Jaynes–Cummings–Hubbard model on the chain with third neighbours at filling 2

Each site of the infinite chain with third neighbours (short bonds join i to i + 1, and long bonds i to i + 3) holds any number of photons a, and one two-level atom with lowering operator σ, so that n = a†a + σ†σ counts excitations. A site has 2 short bonds and 2 long bonds.
H = −Σ_short K_ij − 0.1 Σ_long K_ij + Σ u_i, with K_ij = a_i†a_j + h.c. and u = 30σ†σ − 60(a†σ + σ†a).
Bound e, the lowest energy per site at mean density ⟨n⟩ = 2.

Bounds and percentage ranges are rounded outwards (lower ends down, upper ends up), and the tail's coefficients down. Gaps and other percentages come from the printed numbers.

Anderson's bound writes H as a sum of overlapping cluster Hamiltonians h, each at least its lowest level. A chemical potential handles the density: replacing u by v = u + 23n shifts e by 46. Each h conserves N = Σ n, so small N can be diagonalized (levels at or near the minimum are rounded down, to certified floors). For the tail of large N, h is bounded by a sum of one-site floors, since ±K_ij ≤ n_i + n_j, and a tangent to the lower polariton, 15 − √(225 + 3600n), gives u ≥ −15987/332 − (1200/83)n.
A short bond has h = −K₁₂ + (5/11)(v₁ + v₂). For N = 0…6 the lowest levels are 0, −11.465, −21.866, −23.954, −24.7604, −24.333, −23.066. For whole n the floor is 2.8828n − 21.889 ≥ 2.8n − 21.889 on each end, so h ≥ 2.8N − 43.778, which is at least −24.178 from N = 7 on.
A long bond has 0.1 times the h of a short bond.
So e ≥ −46 − 24.7604 − 2.4761 ≥ −73.237.

Trial states bound e from above. The best Gutzwiller product of one-site states that was found has probabilities P(0), P(1), … ≈ 0.001, 0.216, 0.585, 0.180, 0.017, 0.001, <0.001, … with |⟨a⟩| = 1.09 and |⟨σ⟩| = 0.38. From its unrounded amplitudes, on-site energy −69.894 and hopping −2.607 give e ≤ −72.501. Products of clusters of 2 sites, holding 1/2 of the short bonds, give −72.567. Matrix-product states of bond dimension 2, 4, 8 and 12 give −72.654, −72.687, −72.692 and −72.693.

In the table, a cluster's bonds first have equal weights within a class, each with its share of its ends. Then each u, n and bond gets its own weight. The chemical potential is optimized for every entry. Sectors up to the listed N are certified one by one, on symmetric states, which hold the lowest level by Perron–Frobenius. A star is all the bonds at one site. An asterisk means that the tail's floor is reached, so a higher N could do better. Gaps from the reweighted bounds to −72.693 are relative to T = 2.68, the size of the hopping energy in the matrix-product state.
clusters | sites | N ≤ | states in the largest sector | e ≥ (equal) | e ≥ (reweighted) | gap | seconds
bonds | 2, 2 | 18 | 37 | −73.237 | −73.237 | 20% | 0.1
pairs of adjacent bonds of one class | 3, 3 | 19 | 742 | −72.981 | −72.962 | 10% | 2
4-rings | 4, 4 | 25 | 20900 | −72.925 | −72.863 | 6.3% | 33
4 consecutive sites | 4 | 25 | 20900 | −72.874 | −72.863 | 6.3% | 17
stars | 5 | 25 | 141882 | −81.497* | −72.976* | 11% | 280

Once averaged over the lattice's symmetries, a state has the same ⟨n⟩, ⟨u⟩ and ⟨K⟩ throughout each class, and reweighting exploits that. The optimum of the equally weighted 4 consecutive sites has these uncertified averages:
part | averages | its best share of the class's u or K
α: 2 sites of degree 2 | ⟨n⟩ = 2.00, ⟨u⟩ = −70.179 | 0.27
β: 2 sites of degree 2 | ⟨n⟩ = 2.00, ⟨u⟩ = −70.079 | 0.73
2 short bonds α–β | ⟨K⟩ = 2.55 | 0.55
1 long bond α–α | ⟨K⟩ = 2.31 | 1.00
1 short bond β–β | ⟨K⟩ = 2.47 | 0.45
After reweighting, ⟨u⟩ = −70.106 on sites, ⟨K⟩ = 2.51 on short bonds and ⟨K⟩ = 2.50 on long bonds. Leaving the weights of n, of u or of the bonds unoptimized gives −72.872, −72.872 or −72.871. With all weights free, also making equivalent sites agree on every P(n) up to n = 5 adds nothing visible. At the reweighted optimum (−72.863) the 4-site cluster has N = 8, and P(n) ≈ 0.001, 0.180, 0.644, 0.167, 0.008, <0.001, … on a site of degree 2, against 0.001, 0.196, 0.618, 0.173, 0.012, <0.001, … in the matrix-product state. Thus −72.863 ≤ e ≤ −72.693, and the Gutzwiller bound is too high by 7.1% to 14% of T.

With the hopping scaled by s, using reweighted pairs of adjacent bonds of one class:
s | e ≥ | Gutzwiller e ≤
1/4 | −71.299 (limited by the tail) | −71.168
1/2 | −71.701 (limited by the tail) | −71.365
3/4 | −72.286 | −71.880
5/4 | −73.684 | −73.174
3/2 | −74.435 | −73.878
2 | −75.989 | −75.348
As e is concave in s, the true hopping energy at s = 1 is at least (−75.989 + 72.693)/1 = −3.296 and at most (−72.693 + 71.701)/0.5 = −1.984.